A ring of 26 squares around 1/10 of a flux quantum

· · · · · A ·
· B C D E F ·
G H I ○ J K ·
L M ○ ○ ○ N ·
O P Q R ○ S T
U V W X Y Z ·

A flux f = 1/10 threads the hole ○, and the lettered unit squares are field-free, with Neumann walls. Bound the lowest eigenvalue λ₁ of the continuum magnetic Laplacian.

Bounds, including those on the difference between two levels, are rounded outwards (lower ones down, upper ones up). Gaps and that difference come from the printed bounds.

For an upper bound, let ψ have constant modulus, and let its phase change only across the strips from the hole to the outside: D, N and Y of length 1; CI, EJ, JK, LM, QW, RX and ST of length 2; GHI of length 3; OPQR of length 4. They cross at right angles in I, J, Q and R, and add like resistors, to Σ1/length = 85/12, so λ₁ ≤ (π/5)²/(26×85/12) ≤ 0.00215.

From below, split ψ into its means on the squares and a remainder, which costs at least π². That gives 1/λ₁ ≤ 1/a + 1/π², where a is the lowest level of the squares' graph Laplacian, with the phase π/5 on XY. Less 0.0013, that matrix has these Gaussian pivots:

square | neighbours | diagonal | pivot
A | F | 0.9987 | 0.999
B | C H | 1.9987 | 1.999
C | B D I | 2.9987 | 2.498
D | C E | 1.9987 | 1.598
E | D F J | 2.9987 | 2.373
F | A E K | 2.9987 | 1.576
G | H L | 1.9987 | 1.999
H | B G I M | 3.9987 | 2.864
I | C H | 1.9987 | 0.904
J | E K | 1.9987 | 1.434
K | F J N | 2.9987 | 1.208
L | G M O | 2.9987 | 2.351
M | H L P | 2.9987 | 1.695
N | K S | 1.9987 | 1.156
O | L P U | 2.9987 | 2.389
P | M O Q V | 3.9987 | 2.660
Q | P R W | 2.9987 | 2.623
R | Q X | 1.9987 | 1.617
S | N T Z | 2.9987 | 2.126
T | S | 0.9987 | 0.528
U | O V | 1.9987 | 1.440
V | P U W | 2.9987 | 1.471
W | Q V X | 2.9987 | 1.433
X | R W Y | 2.9987 | 1.089
Y | X Z | 1.9987 | 1.081
Z | S Y | 1.9987 | 0.00023

All 26 are positive, so a > 0.0013 and λ₁ ≥ 0.00129. On Crouzeix–Raviart triangles of diameter h:

h | edges | Liu's bound | linear Ritz | gap/Ritz | time
1 | 175 | 0.00142 | 0.00176 | 19% | 20 ms
1/2 | 662 | 0.00150 | 0.00164 | 8.5% | 40 ms
1/4 | 2572 | 0.001538 | 0.001592 | 3.4% | 80 ms
1/8 | 10136 | 0.001553 | 0.001575 | 1.4% | 0.6 s

Given Liu's bound on a higher level, Lehmann–Goerisch with quartic elements encloses two.

f | graph bound | given | λ₁ | λ₂ | strips' bound
1/10 | 0.00129 | λ₃ ≥ 0.21 | 0.001563 to 0.001564 | 0.1157 to 0.1158 | 6π²/27625 ≤ 0.00215
1/5 | 0.00518 | λ₃ ≥ 0.234 | 0.006212 to 0.006214 | 0.09735 to 0.09737 | 24π²/27625 ≤ 0.00858
3/10 | 0.0114 | λ₃ ≥ 0.262 | 0.01377 to 0.01378 | 0.07765 to 0.07766 | 54π²/27625 ≤ 0.0193
2/5 | 0.0195 | λ₃ ≥ 0.291 | 0.02356 to 0.02357 | 0.06002 to 0.06003 | 96π²/27625 ≤ 0.0343
9/20 | 0.0235 | λ₃ ≥ 0.302 | 0.02832 to 0.02833 | 0.05324 to 0.05326 | 243π²/55250 ≤ 0.0435
1/2 | 0.0254 | λ₃ ≥ 0.307 | 0.03065 to 0.03066 | 0.05024 to 0.05025 | 6π²/1105 ≤ 0.0536

At f = 1/2 they avoid crossing by 0.0195 to 0.0196, and the lower quartic state has these probabilities, in percent and uncertified:

  ·   ·   ·   ·   · 1.3   ·
  · 5.6 4.7 3.1 1.7 1.1   ·
6.5 6.0 5.4   ○ 1.1 0.6   ·
6.6 6.4   ○   ○   ○ 0.1   ·
6.7 6.3 5.6 4.8   ○ 0.3 0.2
6.7 6.3 5.4 4.2 2.3 1.0   ·